Closed-form bounds for chrysene in the Hubbard model

The molecule is C₁₈H₁₂, with the SMILES c1ccc2c(c1)ccc1c3ccccc3ccc21. Its 18 carbons, numbered in that order, have one π orbital each, and the 21 bonds are 1–2–3–4–5–6, 7–8–…–18, 1–6, 4–18, 5–7, 9–18 and 10–15. The Hamiltonian is H = −t Σ hᵢⱼ + U Σ nᵢ↑nᵢ↓, where hᵢⱼ = Σσ (c†ᵢσ cⱼσ + h.c.) hops along a bond. Here t = 1 and U = 1, so energies are in units of t.

We bracket E₀, the lowest energy of this finite lattice model with 18 π electrons, from the bond graph and its spectrum. Working figures are rounded, while bounds come from interval arithmetic.

Bounds are rounded outwards (lower ones down, upper ones up), and working figures to the nearest. Gaps and percentages come from the printed bounds, and a percentage after “at least” is rounded down.

The graph is bipartite, with the nine atoms 1, 3, 5, 8, 10, 12, 14, 16 and 18 on one sublattice and nine on the other, so by Lieb's theorem the ground state has spin 0. Its adjacency matrix A has no zero eigenvalues, and the eigenvalues are ±x, where y = x² solves y⁹ − 21y⁸ + 180y⁷ − 824y⁶ + 2214y⁵ − 3605y⁴ + 3533y³ − 1990y² + 577y − 64 = 0. So x = 2.49905, 2.16652, 1.70076, 1.53977, 1.28578, 1.21644, 0.87532, 0.79234 and 0.52014. Dropping the repulsion gives E₀ ≥ −2Σx ≥ −25.193.

Langer and Mattis's bound splits H − 4.5 by spin, into two copies of Tσ + 0.25Σsᵢ(nᵢσ − ½), where Tσ is one spin's hopping and sᵢ = 2nᵢ,−σ − 1 = ±1 is conserved. With s the diagonal matrix of those signs, each is at least −½tr√(A² + 0.0625 − 0.25(As + sA)). Changing sign on one sublattice reverses only the last term, so by concavity it can be dropped:
E₀ ≥ 4.5 − tr√(A² + 0.0625) ≈ 4.5 − 2(2.5115 + 2.1809 + 1.7190 + 1.5599 + 1.3099 + 1.2419 + 0.9103 + 0.8308 + 0.5771) = −21.1826, and the certified bound is E₀ ≥ −21.183.

Counting closed walks avoids the eigenvalues. From tr A² = 42, Jensen's inequality gives E₀ ≥ 4.5 − 18√(7/3 + 0.0625) ≥ −23.362. The graph has 21 bonds, 30 two-bond paths, 44 three-bond paths, six three-armed stars and four 6-cycles, so tr A⁴ = 2×21 + 4×30 = 162 and tr A⁶ = 2×21 + 12×30 + 6×44 + 12×6 + 12×4 = 786. The Gauss rule with these moments of y = x² has nodes at the roots of 8y² − 51y + 47, 1.1174 and 5.2576, with weights 12.7137 and 5.2863. It can only overestimate √(y + 0.0625), whose fourth derivative is negative, so E₀ ≥ −21.504, which recovers 85% of the 2.179 that Jensen lost.

From above, the free determinant has double occupancy 1/4 on each atom, so E₀ ≤ 4.5 − 2Σx ≤ −20.692.

The free determinant Φ can also be mixed with Σ(nᵢ↑ − ½)(nᵢ↓ − ½)Φ. Φ's bond orders pᵢⱼ = (sign A)ᵢⱼ are 0.617 (1–2), 0.712 (1–6), 0.707 (2–3), 0.583 (3–4), 0.535 (4–5), 0.476 (4–18), 0.568 (5–6), 0.521 (5–7), 0.754 (7–8), 0.538 (8–9) and 0.573 (9–18) up to symmetry. Before rounding, they have Σp⁴ = 3.1550 over all pairs and Σp³ = 4.8244 over bonds. By Wick's theorem the new state has norm² v = (18 + 2×3.1550)/16 = 1.5194, and lies (25.1922 + 2×4.8244)/(4v) = 5.7327 above Φ. This two-state mixture has about −20.6922 + 2.86635 − √(2.86635² + v), and gives E₀ ≤ −20.946.

With the two-state mixture, −21.183 ≤ E₀ ≤ −20.946, a gap of 1.1% of that state's binding energy from separate atoms. A matrix-product state of bond dimension 200 reaches −20.977, so at least 13% of that gap is on the upper side. The ground state is also a trial state at any other U′, with energy E₀ + (U′ − 1)D, where D = Σ⟨nᵢ↑nᵢ↓⟩. Langer and Mattis's bound is −23.067 at U′ = 0.5 and −18.050 at U′ = 2, so (−18.050 + 20.977)/1 ≤ D ≤ (−20.977 + 23.067)/0.5. The mean double occupancy D/18 therefore lies between 0.162 and 0.233.